Sturmian bounds for Li₂H₅¹⁰⁺ as a piece of the triangular lattice

Nuclei 1–7, of charges 1, 1, 3, 1, 3, 1, 1, are fixed in the xy plane at (0,1), (1,0), (2,1), (3,0), (4,1), (5,0) and (6,1), with x in units of 0.4 and y in units of 0.4√3. An electron in ℝ³, at distances r₁, …, r₇ from them, has H = −½Δ − 1/r₁ − 1/r₂ − 3/r₃ − 1/r₄ − 3/r₅ − 1/r₆ − 1/r₇ in atomic units. We enclose its ground energy E.

Bounds are rounded outwards (lower ones down, upper ones up), and the ratios Mv/v up for E's lower bound and down for its upper one. Gaps and percentages of −E come from the printed bounds.

The point group C₂v makes the sites within {1,7}, {2,6} and {3,5} equivalent. The table gives the distances Rᵢⱼ, the potential of the other charges Zⱼ, and ⟨H⟩ (rounded up) in each nucleus's own 1s orbital. Distances, overlaps and matrices are shown rounded, but used unrounded.
site | to 1 | to 2 | to 3 | to 4 | to 5 | to 6 | to 7 | Σ Zⱼ/Rᵢⱼ | 1s energy
1 | 0 | 0.8 | 0.8 | 1.39 | 1.6 | 2.12 | 2.4 | 8.49 | −6.82
2 | 0.8 | 0 | 0.8 | 0.8 | 1.39 | 1.6 | 2.12 | 9.51 | −7.33
3 | 0.8 | 0.8 | 0 | 0.8 | 0.8 | 1.39 | 1.6 | 8.85 | −13.1
4 | 1.39 | 0.8 | 0.8 | 0 | 0.8 | 0.8 | 1.39 | 11.4 | −8.09
Site 3 gives E ≤ −13.1, and merging all 11 units of charge gives E ≥ −60.5.

In the inner product of −½Δ + k²/2, k/rᵢ = Σₙ Pᵢₙ/n, where Pᵢₙ projects on the n² Sturmians of shell n about site i (hydrogen orbitals, all with exponent k). So H ≥ −k²/2 exactly when K = Σ ZᵢPᵢₙ/n is at most k (Birman–Schwinger). Past shell N, replacing 1/n by 1/(N+1) raises K and gives a lower bound on E, while replacing it by 0 gives an upper bound. As Σₙ Pᵢₙ = 1, either leaves a finite matrix.

For N = 1, K ≤ 5.5 + ½Σ ZᵢPᵢ₁, and that sum's nonzero eigenvalues are those of Mᵢⱼ = S(Rᵢⱼ)Zⱼ, with the overlap S(R) = (1+kR)e^(−kR). For a positive v, the top one lies between the least and greatest (Mv)ᵢ/vᵢ (Collatz–Wielandt). At k = 7.1, S(0.8) = 0.023, S(1.39) = 0.00058 and the rest are under 0.0005. Here are M, with its columns summed over equivalent sites, and a v:
M | 1,7 | 2,6 | 3,5 | 4 | v | Mv/v
1 | 1.000 | 0.023 | 0.069 | 0.001 | 1 | 1.093
2 | 0.023 | 1.000 | 0.070 | 0.023 | 1 | 1.116
3 | 0.023 | 0.023 | 3.068 | 0.023 | 1 | 3.138
4 | 0.001 | 0.046 | 0.137 | 1 | 1 | 1.184
So K ≤ 5.5 + 3.138/2 ≤ 7.1, and E ≥ −25.205.
For the upper bound, K ≥ Σ ZᵢPᵢ₁. At k = 3.7, S(0.8) = 0.205, S(1.39) = 0.036, S(1.6) = 0.019, S(2.12) = 0.0035 and S(2.4) = 0.0014. Here are M, with its columns summed over equivalent sites, and a v:
M | 1,7 | 2,6 | 3,5 | 4 | v | Mv/v
1 | 1.001 | 0.209 | 0.671 | 0.036 | 1 | 3.968
2 | 0.209 | 1.019 | 0.725 | 0.205 | 1 | 4.536
3 | 0.224 | 0.242 | 3.616 | 0.205 | 4 | 3.834
4 | 0.073 | 0.410 | 1.231 | 1 | 2 | 3.704
So K reaches 3.704 ≥ 3.7, and E ≤ −6.845.

More shells, with k tuned, give these bounds in interval arithmetic. Only functions invariant under C₂v are needed, as the ground state is positive.
N | functions | tail 11/(N+1) | lower | upper | gap/(−E) | time
1 | 4 | 11/2 | −24.8 | −7.1 | 124% | 20 ms
2 | 15 | 11/3 | −17.2 | −9.9 | 51% | 10 ms
3 | 37 | 11/4 | −15.2 | −12.1 | 22% | 20 ms
4 | 73 | 11/5 | −14.7 | −13.3 | 9.8% | 20 ms
6 | 202 | 11/7 | −14.37 | −14.03 | 2.4% | 50 ms
8 | 430 | 11/9 | −14.31 | −14.15 | 1.1% | 0.2 s
12 | 1295 | 11/13 | −14.267 | −14.219 | 0.34% | 1.7 s
14 | 1988 | 11/15 | −14.262 | −14.229 | 0.23% | 4.6 s
From N = 8 to 14 the gap falls like N^−2.8. The upper bound passes site 3's −13.1 by N = 4. An uncertified Ritz calculation in 355 Gaussians gives −14.249.

A cut only misprices the weight beyond it. Here, uncertified, are the N = 14 trial state's weights ⟨Pᵢₙ⟩ in percent, the Gaussians' ⟨1/rᵢ⟩ = −∂E/∂Zᵢ, and the same derivative of the N = 2 lower bound.
site | n=1 | 2 | 3 | 4 | 5 | 6 | n>6 | ⟨1/rᵢ⟩ | at N=2
1 | 0.8 | 6.2 | 20.0 | 28.3 | 20.3 | 10.3 | 14.1 | 0.888 | 1.73
2 | 1.7 | 10.8 | 28.0 | 29.5 | 14.4 | 5.7 | 9.9 | 1.02 | 1.74
3 | 42.3 | 26.5 | 18.4 | 7.6 | 2.0 | 1.0 | 2.2 | 2.30 | 3.49
4 | 8.0 | 29.8 | 39.2 | 13.6 | 2.9 | 1.9 | 4.6 | 1.45 | 1.85
So ⟨−½Δ⟩ ≈ −14.25 + 2×0.888 + 2×1.02 + 6×2.30 + 1.45 ≈ 4.8. Cutting only some sites from 8 shells to 2 drops the lower bound from −14.31 to −15.09 for {1,7} (5.5% of −E), −14.92 for {2,6} (4.3%), −14.78 for {3,5} (3.3%) and −14.43 for {4} (0.84%).

Changing the charge of {1,7}, at N = 8:
charge | E
0.25 | [−12.97, −12.85]
0.5 | [−13.41, −13.28]
0.75 | [−13.86, −13.72]
1 | [−14.31, −14.15]
1.25 | [−14.76, −14.59]
1.5 | [−15.21, −15.03]
E is concave in it, with slope −2⟨1/r₁⟩. So the chords from 1 to 0.25 and 1.5 prove 0.78 ≤ ⟨1/r₁⟩ ≤ 1.06.